Gap of a frustration-free condensate with 3 modes

N bosons with annihilators a, b, c have the Hamiltonian H/N, where H = B₁†B₁ + B₂†B₂ + B₃†B₃ + 2B₄†B₄ and
B₁ = a² − b²
B₂ = a² − bc
B₃ = a² − c²
B₄ = ac − c²
Bound the least nonzero level Δ as N → ∞.

All bounds are rounded outwards (lower ones down, upper ones up). The percentage width comes from the printed bounds.

H is a sum of positive terms hᵢⱼ, one for each pair of particles. On monomials in the creation operators it acts by differentiation, and is an integer matrix. Two particles: H = [[6,0,−2,−1,−2], [0,2,0,0,−4], [−2,0,2,0,0], [−2,0,0,1,0], [−2,−2,0,0,6]] on a²,ac,b²,bc,c²; and H = 0 on any other pair. So a pair term has norm at most 8.99.

Upper bounds. A condensate φ on which every B vanishes has zero energy. Move one boson to an eigenvector of the weighted sum of ∇B∇Bᵀ/|φ|². That state is an eigenstate of H/N up to an error of order 1/√N, so each nonzero eigenvalue x is at least Δ. For example, by amplitudes a:b:c,
1:1:1 has [[14,−6,−8], [−6,5,1], [−8,1,7]]/3, x(3x² − 26x + 34) = 0, so Δ ≤ (13 − √67)/3 ≤ 1.6049.

Lower bounds. H² sums products of pair terms that coincide (≥ 0), share one particle (T) or are disjoint (R ≥ 0). If T + tR ≥ κH for n particles and some fixed t, averaging over the n-subsets of N particles gives T + tR(n − 3)/(N − 3) ≥ κH(N − 2)/(n − 2). For large N the left side is at most H², so Δ ≥ κ/(n − 2). For n = 3, κ is the least generalized eigenvalue away from the zero mode. On the class of connected states on which H acts:
a³,a²b,a²c,ab²,abc,ac²,b³,b²c,bc²,c³: H = [[18,0,0,−2,−1,−2,0,0,0,0], [0,6,0,0,0,0,−6,−2,−2,0], [0,0,10,0,0,−4,0,−2,−2,−6], [−6,0,0,2,0,0,0,0,0,0], [−6,0,0,0,3,0,0,0,−4,0], [−6,0,−4,0,0,10,0,0,0,−12], [0,−2,0,0,0,0,6,0,0,0], [0,−2,−2,0,0,0,0,4,0,0], [0,−2,−2,0,−2,0,0,0,8,0], [0,0,−2,0,0,−4,0,0,0,18]], T = [[216,0,0,−24,−14,−32,0,0,4,24], [0,10,8,0,0,0,−24,−6,−4,0], [0,8,66,0,4,−32,0,−12,−22,−48], [−72,0,0,8,4,8,0,0,0,0], [−84,0,8,8,8,8,0,0,−12,0], [−96,0,−32,8,4,104,0,8,8,−216], [0,−8,0,0,0,0,24,0,0,0], [0,−6,−12,0,0,8,0,10,0,0], [12,−4,−22,0,−6,8,0,0,26,0], [24,0,−16,0,0,−72,0,0,0,240]], (κ − 4)(58κ⁸ − 2093κ⁷ + 25687κ⁶ − 117114κ⁵ + 75958κ⁴ + 544424κ³ − 743344κ² − 114752κ + 168960) = 0, κ = −2.005
That proves nothing.

Lower bounds on Δ as n grows. Knabe's version uses only the n-particle gap ε and the pair term's norm, and the other columns are κ/(n − 2):
n | largest matrix | gap ε of H ≥ | Knabe (ε − 8.99)/(n − 2) | t = 0 | t = 1 | t = 100 | seconds
3 | 10 | 1.203 | none | fails (≈ −2.0) | fails (≈ −2.0) | fails (≈ −2.0) | 0.01
4 | 15 | 2.755 | none | fails (≈ −0.31) | 0.147 | 0.928 | 0.02
5 | 21 | 4.72 | none | 0.233 | 0.647 | 1.563 | 0.02
7 | 36 | 9.018 | 0.0056 | 0.6126 | 1.03 | 1.586 | 0.02
10 | 66 | 13.89 | 49/80 | 0.757 | 1.25 | 1.5950 | 0.03
15 | 136 | 21.96 | 0.997 | 0.849 | 1.39 | 1.5992 | 0.09
25 | 351 | 38.03 | 1.26 | 0.913 | 1.48 | 1.6018 | 0.6

So 1.6018 ≤ Δ ≤ 1.6049, a width of 0.19% of the upper bound. A worst state (uncertified) at n = 25, t = 100 has mean composition 32:34:34%, against 33:33:33% (100% in all before rounding) for the best condensate above.